A biaxial molecular magnet of spin 4 in a field along its hard axis: bounds from sums of squares

A giant spin has the anisotropy D S_z² + E′(S_x² − S_y²), with D = 1 and E′ = 0.2, so that y is its easy axis and z its hard one. The Zeeman field is (0, 0, 0.8). On the 9 states of S = 4, with [S_x, S_y] = iS_z,
H = 0.2 S_x² − 0.2 S_y² + S_z² − 0.8 S_z.
Bound the lowest eigenvalue E.

Bounds are rounded outwards (lower ones down, upper ones up). Gaps and percentages come from the printed numbers, unless stated otherwise.

A coherent state along the unit vector n has ⟨S_x²⟩ = 14 n_x² + 2, so ⟨H⟩ = 2.8 n_x² − 2.8 n_y² + 14 n_z² − 3.2 n_z + 2. At n = (0, √0.99, 0.1), E ≤ −0.952. At the unrounded minimum the curvatures of ⟨H⟩/S are 2.800 and 8.324, so harmonic fluctuations would lower its −0.9524 by (√8.324 − √2.800)²/4, to −1.3195 (uncertified). With m the projection on the unrounded best n, the states m = 3 and 2 lie 5.56 and 9.56 above m = 4, and |⟨4|H|2⟩| ≈ 2.09. Mixing m ≥ 2 gives E ≤ −1.3898 and m ≥ 0 gives E ≤ −1.4392.

Berezin–Lieb. H is an integral over coherent-state projectors, which resolve the identity, of a function found by S_x → 5 n_x and S_x² → 5·5.5 n_x² − 2.5. So E is at least that function's minimum on the sphere. The function is 5.5 n_x² − 5.5 n_y² + 27.5 n_z² − 4 n_z − 2.5. Adding 5.5 (n² − 1) and completing squares, E ≥ −2.5 − 5.5 − 2²/33 ≥ −8.122.

Real squares. Adding 0.2 times the Casimir S_x² + S_y² + S_z² = 20 gives H + 4 = 0.4 S_x² + 1.2 S_z² − 0.8 S_z. Completing each square, E ≥ −4 − 0.4²/1.2 ≥ −4.134. Equality would need the sharp values S_x = 0 and S_z ≈ 0.333, against ΔS_x ΔS_y ≥ |⟨S_z⟩|/2 ≈ 0.1665. Complex squares A†A, with A linear in the spin, could also use the commutators, but here the best of them give only −4.133.

Diagonalization gives E ≤ −1.4644, which is about 0.512 below the best coherent state's −0.9524. Gaps are shares of that 0.512. The harmonic estimate is too high by 28%. The best sums of squares of polynomials of degree d in the spin give these bounds, beside the (uncertified) moments of their dual solutions. Each row has its own certificate, which isn't printed.
d | operators | E ≥ | gap | ⟨S_x²⟩ | ⟨S_y²⟩ | ⟨S_z²⟩ | ⟨S_z⟩ | time
1 | 4 | −4.1328 | 521% | 0.001 | 19.89 | 0.11 | 0.33 | 20 ms
2 | 9 | −1.5940 | 25% | 4.18 | 14.98 | 0.84 | 0.34 | 50 ms
3 | 16 | −1.5069 | 8.3% | 4.10 | 14.95 | 0.95 | 0.36 | 0.2 s
4 | 25 | −1.4976 | 6.5% | 4.10 | 14.94 | 0.96 | 0.36 | 0.4 s
exact | – | −1.4645 | – | 3.89 | 15.11 | 1.00 | 0.27 | –

For other spins, with the linear terms multiplied by S/4, the energy, that scale and each method's gap are below. The row S = 4 uses the figures above, and the others unrounded ones.
S | E ≤ | scale | Berezin–Lieb | real squares | d = 1 | d = 2
2 | −0.121 | 0.477 | 736% | 233% | 233% | 6.4%
4 | −1.464 | 0.512 | 1300% | 521% | 521% | 25%
8 | −9.473 | 0.904 | 1397% | 604% | 604% | 14%
16 | −45.544 | 1.74 | 1408% | 631% | 631% | 6.5%